Bounds on Be₂H⁷⁺ (equilateral triangle, R = 0.5 bohr) carried over from other molecules

Two electrons move in the continuum around fixed nuclei: Be(1), Be(2) and H form an equilateral triangle of side R, where R = 0.5. In atomic units Ĥ = h₁ + h₂ + 1/r₁₂, with h = −∇²/2 − 4/r_Be(1) − 4/r_Be(2) − 1/r_H. Energies omit the nuclear repulsion, 2·4/0.5 + 16/0.5 = 48. The point group is C2v, with Be(1) at (0, 0.25, −0.05), Be(2) at (0, −0.25, −0.05) and H at (0, 0, 0.38). How well do certified results for other charges and sizes bound the energy E of its lowest singlet and triplet, with no new integral?

Bounds are rounded outwards (lower ones down, upper ones up), with L/κ and its weighted sum rounded down and the cost of missing charge up. Percentages come from the printed numbers.

Let another molecule have the certified lower bound L, and fit on some of these centres when enlarged κ times. Scaling gives κT − ΣZ/r + 1/r₁₂ ≥ L/κ with its charges Z, where T is the kinetic energy. Averaging over equivalent placings shares those charges out. From a library of solved molecules of comparable charge and size, a linear program picks some, with weights w that use no more repulsion than Ĥ has (Σw ≤ 1), and leave a share t = 1 − Σwκ ≥ 0 of T. If charges totalling z are missing once w is rounded down, they and tT are bounded like a hydrogenic atom, which costs z²/t for singlets and 5z²/(8t) for triplets. Then E is at least Σ wL/κ less that cost. Each row names a molecule, its charges and the centres that it is put on, and κ is the first two centres' distance here over that in the molecule (rounded up if irrational).

singlets of diatomics | L | κ | Z at Be(1) | Z at H | L/κ | w
Li₂⁴⁺ (3, 3) on Be(1), Be(2) | −16.541 | 0.5/0.8 = 0.625 | 3 | 0 | −26.466 | 8/13
C₂¹⁰⁺ (6, 6) on Be(1), Be(2) | −62.516 | 0.5/0.5 = 1 | 6 | 0 | −62.516 | 1/26
N₂¹²⁺ (7, 7) on Be(1), Be(2) | −101.267 | 0.5/0.3 = 5/3 | 7 | 0 | −60.761 | 0.2
N₂¹²⁺ (7, 7) on Be(1), H | −101.267 | 0.5/0.3 = 5/3 | 3.5 | 7 | −60.761 | 1/7
weighted sum |  | 181/182 | 517/130 | 1 | −39.5236 | 907/910

With z = 2·3/130 and t = 1/182, E ≥ −39.5236 − 0.3877 = −39.9113.

singlets of up to three centres | L | κ | Z at Be(1) | Z at H | L/κ | w
N₂¹²⁺ (7, 7) on Be(1), Be(2) | −101.267 | 0.5/0.3 = 5/3 | 7 | 0 | −60.761 | 8/31
He₂H³⁺ (2, 2, 1) on Be(1), Be(2), H | −8.638 | 0.5/1.25 = 0.4 | 2 | 1 | −21.595 | 5/31
Li₂H⁵⁺ (3, 3, 1) on Be(1), Be(2), H | −22.356 | 0.5/0.6 = 5/6 | 3 | 1 | −26.828 | 14/31
Be₂Li⁹⁺ (4, 4, 3) on Be(1), Be(2), H | −46.557 | 0.5/0.5 = 1 | 4 | 3 | −46.557 | 4/31
weighted sum |  | 1 | 4 | 1 | −37.2866 | 1

No charge is missing, so E ≥ −37.2866. From above, the library's best singlet trial function for this shape, that of Li₂H⁵⁺ (3, 3, 1) on Be(1), Be(2), H, with κ = 5/6, has T ≤ 11.025, 1/r₁₂ ≤ 1.938 and Σ1/r ≥ 5.268 at Be(1)/Be(2) and 3.703 at H, so E ≤ 11.025/(5/6)² + (1.938 − 8·5.268 − 3.703)/(5/6) ≤ −36.814.

triplets of diatomics | L | κ | Z at Be(1) | Z at H | L/κ | w
Li₂⁴⁺ (3, 3) on Be(1), Be(2) | −14.232 | 0.5/0.8 = 0.625 | 3 | 0 | −22.772 | 0.571
BBe⁷⁺ (5, 4) on Be(1), H | −32.201 | 0.5/0.6 = 5/6 | 2.5 | 4 | −38.642 | 0.085
N₂¹²⁺ (7, 7) on Be(1), Be(2) | −83.139 | 0.5/0.3 = 5/3 | 7 | 0 | −49.884 | 0.248
N₂¹²⁺ (7, 7) on Be(1), H | −83.139 | 0.5/0.3 = 5/3 | 3.5 | 7 | −49.884 | 0.093
weighted sum |  | 4781/4800 | 3.987 | 0.991 | −33.2979 | 0.997

With z = 2·0.013 + 0.009 and t = 19/4800, E ≥ −33.2979 − 0.1935 = −33.4914.

triplets of up to three centres | L | κ | Z at Be(1) | Z at H | L/κ | w
B₂⁸⁺ (5, 5) on Be(1), Be(2) | −42.280 | 0.5/0.4 = 1.25 | 5 | 0 | −33.824 | 16/35
He₂H³⁺ (2, 2, 1) on Be(1), Be(2), H | −7.648 | 0.5/1.25 = 0.4 | 2 | 1 | −19.120 | 1/7
Li₂H⁵⁺ (3, 3, 1) on Be(1), Be(2), H | −18.163 | 0.5/0.6 = 5/6 | 3 | 1 | −21.796 | 6/35
Be₂Li⁹⁺ (4, 4, 3) on Be(1), Be(2), H | −38.860 | 0.5/0.5 = 1 | 4 | 3 | −38.860 | 8/35
weighted sum |  | 1 | 4 | 1 | −30.8126 | 1

No charge is missing, so E ≥ −30.8126. From above, the library's best triplet trial function for this shape, that of Li₂H⁵⁺ (3, 3, 1) on Be(1), Be(2), H, with κ = 5/6, has T ≤ 13.058, 1/r₁₂ ≤ 1.241 and Σ1/r ≥ 4.872 at Be(1)/Be(2) and 3.222 at H, so E ≤ 13.058/(5/6)² + (1.241 − 8·4.872 − 3.222)/(5/6) ≤ −30.344.

Solving this system directly shows the losses. In brackets is each bound's distance from the direct upper bound, relative to the ionization energy (the ion's ground energy, from a separate trial function, less this level's upper bound: −19.784 + 36.992 = 17.208 for ¹A₁, −19.784 + 30.555 = 10.771 for ³B₂):

spin | direct enclosure | direct, without electron repulsion | carried lower bounds | carried upper bound
singlet | [−36.9923006, −36.9922903] | −39.576 (15%) | −39.9113 (17%), −37.2866 (1.7%) | −36.814 (1.0%)
triplet | [−30.5551728, −30.5551349] | −32.179 (15%) | −33.4914 (27%), −30.8126 (2.4%) | −30.344 (2.0%)

The carried bounds alone put the triplet at least 6.0014 above the singlet.